Casimir inequalities for the spin-1 Heisenberg chain with pendant triangles

Each cell n ∈ ℤ has spins aₙ, bₙ and cₙ of length 1 (ħ = 1), and

H = Σₙ [4 aₙ·aₙ₊₁ + 8 (aₙ·bₙ + aₙ·cₙ) + 3 bₙ·cₙ].

Bound the ground-state energy per cell, e, in exact rationals by adding angular momenta.

Bounds and percentage ranges are rounded outwards (lower ends down, upper ends up), but a fraction's decimal after ≈ is rounded to the nearest. The gap and percentages come from the printed bounds.

Averaged over n, let x = ⟨aₙ·aₙ₊₁⟩, y = ⟨aₙ·bₙ + aₙ·cₙ⟩/2 and z = ⟨bₙ·cₙ⟩, so that e = 4x + 16y + 3z. A block here is two groups of spins, with one coupling inside each and one between them. The pairs in a group of total length A add up to [A(A + 1) − Σs(s + 1)]/2, and groups of lengths A ≥ B have a scalar product in [−B(A + 1), AB]. A block's lowest level, averaged over its images under the lattice's symmetries, is a linear inequality on the means, and a linear program combines these.

Single bonds give x ≥ −2, y ≥ −2 and z ≥ −2, so e ≥ −8 − 32 − 6 = −46.

Blocks of three spins:
- a₂·(a₁ + a₃) ≥ −1×(2 + 1), so x ≥ −3/2 (the last optimum had −2).
- a₁·(b₁ + c₁) ≥ −1×(2 + 1), so y ≥ −3/2 (was −2).
- With b₁ + c₁ of length 0, 1 or 2, 2 a₁·(b₁ + c₁) + b₁·c₁ is at least 0 − 2 = −2, −4 − 1 = −5 or −6 + 1 = −5, so 4y + z ≥ −5 (was −10).
Then e = 4x + 4y + 3(4y + z) ≥ −6 − 6 − 15 = −27. An optimal point is x = −3/2, y = −3/2, z = 1.

Blocks of four spins:
- a₁·(b₁ + c₁ + a₂) ≥ −1×(3 + 1), so x + 2y ≥ −4 (was −9/2).
- a₂·(a₁ + b₂ + a₃) ≥ −1×(3 + 1), so 2x + y ≥ −4 (was −9/2).
Then e = (4/3)(x + 2y) + (4/3)(2x + y) + 3(4y + z) ≥ −16/3 − 16/3 − 15 = −77/3 ≈ −25.6667. An optimal point is x = −4/3, y = −4/3, z = 1/3.

Blocks of five spins:
- a₂·(a₁ + b₂ + c₂ + a₃) ≥ −1×(4 + 1), so x + y ≥ −5/2 (was −8/3).
Then e = 4(x + y) + 3(4y + z) ≥ −10 − 15 = −25. An optimal point is x = −3/2, y = −1, z = −1. Such blocks of six gain nothing in x, y and z alone.

All two-group blocks of up to six among seven consecutive spins (ordered a₁, b₁, c₁, a₂, …), with 10 unknowns, stay at −25.

From above, take products of blocks in which two groups at full length are coupled to their least total spin. The projection theorem gives the moments, and a bond between blocks has their product. Periods of 1, 2 and 3 cells were searched.
- Single spins, repeated every two cells: point a₁, b₂, c₂ up and b₁, c₁, a₂ down. Then x = −1, y = −1 and z = 1, so e ≤ −17.
- Pairs: nothing lower was found.
- Up to five spins, repeated every two cells: couple b₁ + c₁ (spin 2) with a₁ to total spin 1, pointing up, so that, for example, ⟨a₁·b₁⟩ = −3/2, ⟨bᶻ₁⟩ = 3/4 and ⟨aᶻ₁⟩ = −1/2; likewise b₂ + c₂ with a₂, pointing down. Then x = −1/4, y = −3/2 and z = 1, so e ≤ −22.

Numerically, locally translation-invariant density matrices on 7 spins certify e ≥ −23.653 (0.6 s for the best cluster tried), and a matrix-product state of bond dimension 32 certifies e ≤ −23.223 (1 s). The gap between the rational bounds −25 and −22 is 3.00, about 13% of |e| ≈ 23.223. By the numerical bounds, the rational lower bound's own error is 44 to 60% of that gap.

The matrix-product state has x = −0.7408, y = −1.4538 and z = 1.0000 (uncertified). Its excess over −25 is the sum of each inequality's slack times its multiplier:

inequality | slack | multiplier | product
x + y ≥ −5/2 | 0.3054 | 4 | 1.2216
4y + z ≥ −5 | 0.1848 | 3 | 0.5544

These products, from the rounded means, add up to 1.7760.

With coupling J on the z bonds, e = 4x + 16y + Jz. Other blocks then matter too:
- With b₁ + c₁ of length 0, 1 or 2, a₁·(b₁ + c₁) + 2 b₁·c₁ is at least 0 − 4 = −4, −2 − 2 = −4 or −3 + 2 = −1, so y + z ≥ −2.

J | optimal x, y, z | e ≥
0 to 3 | −1, −3/2, 1 | −28 + J
3 to 16 | −3/2, −1, −1 | −22 − J
16 to 32 | −3/2, 0, −2 | −6 − 2J